Low levels of a sum of two powers, bounded by tangent power laws

In the continuum in three dimensions, H = −∇² + V(r) (ħ = 1, mass ½), with V(r) = r^(2/3) − 0.2/r^(2/3). A level (n,ℓ) has n radial nodes and angular momentum ℓ. Bound (0,0), (0,1), (1,0), (0,2), (1,1), (2,0), (2,1), (1,3) and (3,0), with errors relative to each level's kinetic energy.

Bounds are rounded outwards (lower ones down, upper ones up). Errors and gaps come from the printed numbers.

Here V′ = 2(1 + 5r^(4/3))/(15r^(5/3)) is positive, and V″ = −2(1 + r^(4/3))/(9r^(8/3)). If V is a convex function of h(r), each tangent c + a h lies below V and bounds every level from below, by min–max. Concavity gives upper bounds. Any contact radius t is valid. The tables round the best t, and give the tangent's a and c, the level in the potential a h, and the bound that results. Errors are measured from the middle of the node count's intervals, in the last table.

For h = −1/r, rV″ + 2V′ = 2(1 + 25r^(4/3))/(45r^(5/3)) is positive, so V is convex in h. Then a = 2t^(1/3)/15 + 2t^(5/3)/3 and c = 5t^(2/3)/3 − 1/(15t^(2/3)). The Coulomb levels give E ≥ c − 0.25a²/N², with N = n + ℓ + 1. This is best where t³V′ = 2t^(4/3)/15 + 2t^(8/3)/3 equals 2N².
level | N | t | a | c | level of a h | lower | error
(0,0) | 1 | 1.45 | 1.3893 | 2.0831 | −0.4825 | 1.600 | 50%
(0,1) | 2 | 2.5 | 3.251 | 3.0338 | −0.6606 | 2.373 | 28%
(1,0) | 2 | 2.5 | 3.251 | 3.0338 | −0.6606 | 2.373 | 74%
(0,2) | 3 | 3.4 | 5.3256 | 3.7390 | −0.7878 | 2.951 | 19%
(1,1) | 3 | 3.4 | 5.3256 | 3.7390 | −0.7878 | 2.951 | 53%
(2,0) | 3 | 3.4 | 5.3256 | 3.7390 | −0.7878 | 2.951 | 81%
(2,1) | 4 | 4.2 | 7.504 | 4.313 | −0.880 | 3.43 | 65%
(1,3) | 5 | 5 | 9.975 | 4.851 | −0.995 | 3.85 | 35%
(3,0) | 4 | 4.2 | 7.504 | 4.313 | −0.880 | 3.43 | 85%

For h = r², rV″ − V′ = −8(2 + 5r^(4/3))/(45r^(5/3)) is negative, so V is concave in h. Then a = (1 + 5t^(4/3))/(15t^(8/3)) and c = 2t^(2/3)/3 − 4/(15t^(2/3)). The oscillator gives E ≤ c + M√a, with M = 4n + 2ℓ + 3. This is best where t³V′ = 2t^(4/3)/15 + 2t^(8/3)/3 equals 0.5M².
level | M | t | a | c | level of a h | upper | error
(0,0) | 3 | 1.99 | 0.14381 | 0.8862 | 1.1377 | 2.024 | 28%
(0,1) | 5 | 3 | 0.080601 | 1.25852 | 1.41952 | 2.679 | 16%
(1,0) | 7 | 3.8 | 0.058109 | 1.5139 | 1.6874 | 3.202 | 31%
(0,2) | 7 | 3.8 | 0.058109 | 1.5139 | 1.6874 | 3.202 | 11%
(1,1) | 9 | 4.6 | 0.044710 | 1.7475 | 1.9030 | 3.651 | 25%
(2,0) | 11 | 5.4 | 0.035927 | 1.9653 | 2.0850 | 4.051 | 31%
(2,1) | 13 | 6.1 | 0.03044 | 2.146 | 2.268 | 4.42 | 28%
(1,3) | 13 | 6.1 | 0.03044 | 2.146 | 2.268 | 4.42 | 18%
(3,0) | 15 | 6.8 | 0.026276 | 2.3186 | 2.4315 | 4.76 | 32%

For h = r, V″ = −2(1 + r^(4/3))/(9r^(8/3)) is negative, so V is concave in h. Then a = 2(1 + 5t^(4/3))/(15t^(5/3)) and c = (t^(2/3) − 1/t^(2/3))/3. By scaling, E ≤ c + ε a^(2/3), where ε is a node-count bound for −∇² + r.
level | ε | t | a | c | level of a h | upper | error
(0,0) | 2.3382 | 1.86 | 0.58949 | 0.2837 | 1.6439 | 1.928 | 10%
(0,1) | 3.3613 | 2.8 | 0.49696 | 0.4944 | 2.1089 | 2.604 | 5.2%
(1,0) | 4.088 | 3.5 | 0.45561 | 0.6238 | 2.4205 | 3.045 | 11%
(0,2) | 4.2482 | 3.7 | 0.44609 | 0.6581 | 2.4802 | 3.139 | 3.5%
(1,1) | 4.8845 | 4.3 | 0.42170 | 0.7554 | 2.7468 | 3.503 | 8.2%
(2,0) | 5.5206 | 5 | 0.39899 | 0.8607 | 2.9920 | 3.853 | 11%
(2,1) | 6.2077 | 5.7 | 0.380538 | 0.95918 | 3.25984 | 4.220 | 9.0%
(1,3) | 6.3322 | 5.8 | 0.37817 | 0.9728 | 3.3114 | 4.285 | 5.3%
(3,0) | 6.7868 | 6.3 | 0.3672 | 1.039 | 3.480 | 4.52 | 11%

A validated node count gives the true levels. They are shown with the gap between the best bounds above, the uncertified kinetic energy and mean radius, and the local power 1 + rV″/V′ there:
level | E between | envelope gap | ⟨T⟩ | ⟨r⟩ | power
(0,0) | 1.8716 and 1.8717 | 60% | 0.544 | 1.87 | 0.56
(0,1) | 2.5675 and 2.5676 | 33% | 0.696 | 2.85 | 0.60
(1,0) | 2.9564 and 2.9565 | 85% | 0.793 | 3.57 | 0.62
(0,2) | 3.1103 and 3.1104 | 23% | 0.822 | 3.72 | 0.62
(1,1) | 3.4293 and 3.4294 | 61% | 0.901 | 4.38 | 0.63
(2,0) | 3.7465 and 3.7466 | 92% | 0.981 | 5.03 | 0.64
(2,1) | 4.1236 and 4.1237 | 74% | 1.07 | 5.75 | 0.64
(1,3) | 4.2270 and 4.2271 | 40% | 1.09 | 5.87 | 0.64
(3,0) | 4.398 and 4.399 | 96% | 1.14 | 6.37 | 0.64

Of the eight steps between these levels in order of energy, the envelopes prove (0,0) < (0,1). Convexity in −1/r itself (Baumgartner–Grosse–Martin) puts (1,0) above (0,1), (1,1) above (0,2), (2,0) above (1,1) and (3,0) above (2,1), in fact by 0.39, 0.32, 0.32 and 0.27. Concavity in r² puts (1,0) below (0,2) and (2,1) below (1,3), in fact by 0.15 and 0.10.